Building Bazley's bound for ¹A₁g, ³Eu and ¹Eu in two electrons on five charges 3/4 (centred square, R = 2.5 bohr)

Two electrons move in the continuum around fixed point charges: X(2), X(3), X(4) and X(5) go round a square, at a distance R from X(1) at its centre, where R = 2.5. In atomic units Ĥ = h₁ + h₂ + 1/r₁₂, with h = −∇²/2 − (3/4)/r_X(1) − (3/4)/r_X(2) − (3/4)/r_X(3) − (3/4)/r_X(4) − (3/4)/r_X(5). Energies omit the Coulomb energy among the centres, 4·(9/16)/2.5 + 4·(9/16)/3.536 + 2·(9/16)/5 ≈ 1.761. The point group is D4h, with X(1) at (0, 0, 0) and X(2) at (2.50, 0, 0) and the others placed by symmetry. In each of the sectors ¹A₁g (totally symmetric), ³Eu (transforming like x) and ¹Eu, the levels are E₀ ≤ E₁ ≤ …, with each multiplet counted once. Which configurations carry the lower bound on E₀?

Bounds are rounded outwards (lower ones down, upper ones up). Gaps and percentages come from the printed numbers.

The states of h below −0.329 are counted by the eigenvalues above 1 of its Birman–Schwinger kernel. Expanding that in 1425 Sturmians, with a bound on the rest, shows that eigenvalue number 29 is at most 0.973, so there are only 28: 5×a₁g + 5×eu + 2×b₁g + 3×a₂u + 2×b₂g + 2×eg + b₂u + b₁u. Gaussian orbitals |i⟩ approximate those, and 2×eu + 2×a₁g + b₂g + eg more, marked °, allow for correlation. Bounds on their residuals prove h ≥ Σ eᵢ|i⟩⟨i| − 0.329(1 − P), where P projects on all 37. These are the main ones used below, with their radius about the centre of charge, their mean inverse distance from each kind of centre (which shows where they sit) and their e:

orbital | √⟨r²⟩ | ⟨1/r_X(1)⟩ | ⟨1/r_X(2)⟩ | e
1a₁g | 1.87 | 0.83 | 0.41 | −1.4694
1eu | 2.73 | 0.44 | 0.43 | −1.1165
1b₁g | 3.13 | 0.36 | 0.45 | −0.9094
2a₁g | 3.22 | 0.60 | 0.37 | −0.8666
1a₂u | 2.9 | 0.43 | 0.31 | −0.8638
1b₂g | 3.8 | 0.31 | 0.30 | −0.6839
1eg | 4.0 | 0.30 | 0.27 | −0.6196
3a₁g | 4.1 | 0.29 | 0.26 | −0.6166
2eu | 5.2 | 0.27 | 0.24 | −0.5583
4a₁g | 6.1 | 0.29 | 0.21 | −0.4775
5eu | 8.5 | 0.17 | 0.16 | −0.3412
7eu° | 5.3 | 0.46 | 0.31 | −0.1450

Without repulsion a configuration has its bare energy, the sum of its e. A state with an electron outside P is only known to lie above −1.4694 − 0.329 = −1.7984, a ceiling on every bound from these orbitals. Bazley's projection restores part of the repulsion: by Cauchy–Schwarz, 1/r₁₂ is at least the operator that is (Q r₁₂ Q)⁻¹ on a set Q of configurations and 0 elsewhere, so that replacement lowers every level. A bound is set either by an eigenvalue of the matrix inside Q or by something left outside. Q starts from the lowest configuration. Each later step adds the lowest one outside if that holds the bound down, and otherwise the one that gains most at that step. The first few give a certificate: with their bare energies D on a diagonal and a rounded matrix M ≥ Q r₁₂ Q, completing squares in D + M⁻¹ − x leaves as many negative ones as there are eigenvalues below x. That is done with the exact M⁻¹ and shown rounded, without terms under 0.0005, and rounding M and x can leave it a little below the table's row for the same configurations. The conclusions use each table's last row, and not these short certificates.

¹A₁g has 7·8/2 (a₁g⊗a₁g) + 7·8/2 (eu⊗eu) + 2·3/2 (b₁g⊗b₁g) + 3·4/2 (a₂u⊗a₂u) + 3·4/2 (b₂g⊗b₂g) + 3·4/2 (eg⊗eg) + 1·2/2 (b₂u⊗b₂u) + 1·2/2 (b₁u⊗b₁u) = 79 configurations. From above, 128 correlated Gaussians give −2.4788, which leaves 0.4600 to recover from bare (1a₁g)².

added to Q | its bare energy | bound set by | E₀ ≥ | recovered
(1a₁g)² | −1.4694 − 1.4694 = −2.9388 | Q's matrix | −2.5231 | 90.4%
1a₁g 2a₁g | −1.4694 − 0.8666 = −2.3360 | Q's matrix | −2.5117 | 92.8%
(1eu)² | −1.1165 − 1.1165 = −2.2330 | Q's matrix | −2.5045 | 94.4%
(1a₂u)² | −0.8638 − 0.8638 = −1.7276 | Q's matrix | −2.5026 | 94.8%
1eu 2eu | −1.1165 − 0.5583 = −1.6748 | Q's matrix | −2.5011 | 95.2%
(2a₁g)² | −0.8666 − 0.8666 = −1.7332 | Q's matrix | −2.5000 | 95.4%
1a₁g 4a₁g | −1.4694 − 0.4775 = −1.9469 | Q's matrix | −2.4993 | 95.5%
all 79 |  | Q's matrix | −2.4896 | 97.7%

For the first three, with x = −2.506:

rows of M | rows of M⁻¹, to four decimals | diagonal of D + M⁻¹ − x
2.41  −0.76  0.60 | 0.4584  0.0918  −0.0583 | 0.0256
−0.76  3.28  −0.81 | 0.0918  0.3421  0.0645 | 0.5121
0.60  −0.81  3.44 | −0.0583  0.0645  0.3161 | 0.5891

The quadratic form is about 0.589(v₃ − 0.099v₁ + 0.110v₂)² + 0.505(v₂ + 0.194v₁)² + 0.0007v₁². Outside Q nothing is below 1a₁g 3a₁g at −2.0860, so E₀ ≥ −2.506, against the table's −2.5045.

³Eu has 7·7 (a₁g⊗eu) + 7·2 (eu⊗b₁g) + 7·3 (eu⊗b₂g) + 3·3 (a₂u⊗eg) + 3·1 (eg⊗b₂u) + 3·1 (eg⊗b₁u) = 99 configurations. From above, 128 correlated Gaussians give −2.2778, which leaves 0.3081 to recover from bare 1a₁g 1eu.

added to Q | its bare energy | bound set by | E₀ ≥ | recovered
1a₁g 1eu | −1.4694 − 1.1165 = −2.5859 | Q's matrix | −2.2998 | 92.9%
1eu 2a₁g | −1.1165 − 0.8666 = −1.9831 | Q's matrix | −2.2927 | 95.2%
1a₁g 2eu | −1.4694 − 0.5583 = −2.0277 | Q's matrix | −2.2903 | 95.9%
1eu 1b₁g | −1.1165 − 0.9094 = −2.0259 | Q's matrix | −2.2888 | 96.4%
1eu 1b₂g | −1.1165 − 0.6839 = −1.8004 | Q's matrix | −2.2880 | 96.7%
2a₁g 2eu | −0.8666 − 0.5583 = −1.4249 | Q's matrix | −2.2873 | 96.9%
1a₁g 7eu° | −1.4694 − 0.1450 = −1.6144 | Q's matrix | −2.2867 | 97.1%
all 99 |  | Q's matrix | −2.2811 | 98.9%

For the first three, with x = −2.292:

rows of M | rows of M⁻¹, to four decimals | diagonal of D + M⁻¹ − x
3.50  −0.80  −0.53 | 0.3024  0.0544  0.0282 | 0.0085
−0.80  4.31  0.27 | 0.0544  0.2426  −0.0071 | 0.5515
−0.53  0.27  5.17 | 0.0282  −0.0071  0.1967 | 0.4610

The quadratic form is about 0.551(v₂ + 0.099v₁ − 0.013v₃)² + 0.461(v₃ + 0.063v₁)² + 0.0013v₁². Outside Q nothing is below 1eu 1b₁g at −2.0259, so E₀ ≥ −2.292, against the table's −2.2903.

¹Eu has 7·7 (a₁g⊗eu) + 7·2 (eu⊗b₁g) + 7·3 (eu⊗b₂g) + 3·3 (a₂u⊗eg) + 3·1 (eg⊗b₂u) + 3·1 (eg⊗b₁u) = 99 configurations. From above, 128 correlated Gaussians give −2.1703, which leaves 0.4156 to recover from bare 1a₁g 1eu.

added to Q | its bare energy | bound set by | E₀ ≥ | recovered
1a₁g 1eu | −1.4694 − 1.1165 = −2.5859 | Q's matrix | −2.2077 | 91.0%
1a₁g 2eu | −1.4694 − 0.5583 = −2.0277 | Q's matrix | −2.2016 | 92.5%
1eu 1b₁g | −1.1165 − 0.9094 = −2.0259 | Q's matrix | −2.1965 | 93.7%
1a₁g 7eu° | −1.4694 − 0.1450 = −1.6144 | Q's matrix | −2.1941 | 94.3%
1a₁g 5eu | −1.4694 − 0.3412 = −1.8106 | Q's matrix | −2.1911 | 95.0%
1eu 1b₂g | −1.1165 − 0.6839 = −1.8004 | Q's matrix | −2.1892 | 95.5%
1a₂u 1eg | −0.8638 − 0.6196 = −1.4834 | Q's matrix | −2.1879 | 95.8%
all 99 |  | Q's matrix | −2.1805 | 97.5%

For the first three, with x = −2.2:

rows of M | rows of M⁻¹, to four decimals | diagonal of D + M⁻¹ − x
2.66  −0.67  −0.57 | 0.4038  0.0514  0.0697 | 0.0179
−0.67  5.13  0.10 | 0.0514  0.2016  0.0028 | 0.3739
−0.57  0.10  3.23 | 0.0697  0.0028  0.3218 | 0.4959

The quadratic form is about 0.496(v₃ + 0.140v₁ + 0.006v₂)² + 0.374(v₂ + 0.136v₁)² + 0.0012v₁². Outside Q nothing is below 1eu 2a₁g at −1.9831, so E₀ ≥ −2.2, against the table's −2.1965.

Taking out of the full Q every configuration with an orbital of one symmetry lowers the bounds by:

orbitals | ¹A₁g | ³Eu | ¹Eu
a₁g | 0.4492 (to bare (1a₁g)²) | 0.3048 (to bare 1a₁g 1eu) | 0.4054 (to bare 1a₁g 1eu)
eu | 0.0133 | 0.3048 (to bare 1a₁g 1eu) | 0.4054 (to bare 1a₁g 1eu)
b₁g | 0.0004 | 0.0025 | 0.0056
b₂g | 0.0003 | 0.0017 | 0.0043
a₂u | 0.0026 | 0.0008 | 0.0026
eg | 0.0005 | 0.0008 | 0.0027
b₂u | under 0.0001 | under 0.0001 | 0.0001
b₁u | under 0.0001 | under 0.0001 | under 0.0001

The full bounds took 40 s. In the vector that attains each (uncertified), the slack comes from the projected repulsion and from replacing h by e. Those two parts reach from the unrounded bound up to that vector's own true energy, and so need not add up to the gap to the Gaussians' upper bound. That gap is also given relative to the ionization energy (the ion's ground energy, from a separate trial function, less this level's upper bound: −1.469 + 2.478 = 1.009 for ¹A₁g, −1.469 + 2.277 = 0.808 for ³Eu, −1.469 + 2.170 = 0.701 for ¹Eu).

sector | leading weights | true − projected repulsion | ⟨h₁ + h₂⟩ − bare | gap
¹A₁g | (1a₁g)² 0.919, 1a₁g 2a₁g 0.052, (1eu)² 0.022 | 0.4092 − 0.3951 = 0.0141 | 0.0010 | 0.0108 (1.1%)
³Eu | 1a₁g 1eu 0.974, 1eu 2a₁g 0.012, 1a₁g 2eu 0.0062 | 0.2912 − 0.2885 = 0.0027 | 0.0010 | 0.0033 (0.41%)
¹Eu | 1a₁g 1eu 0.933, 1a₁g 2eu 0.031, 1eu 1b₁g 0.022 | 0.3780 − 0.3644 = 0.0136 | 0.0013 | 0.0102 (1.5%)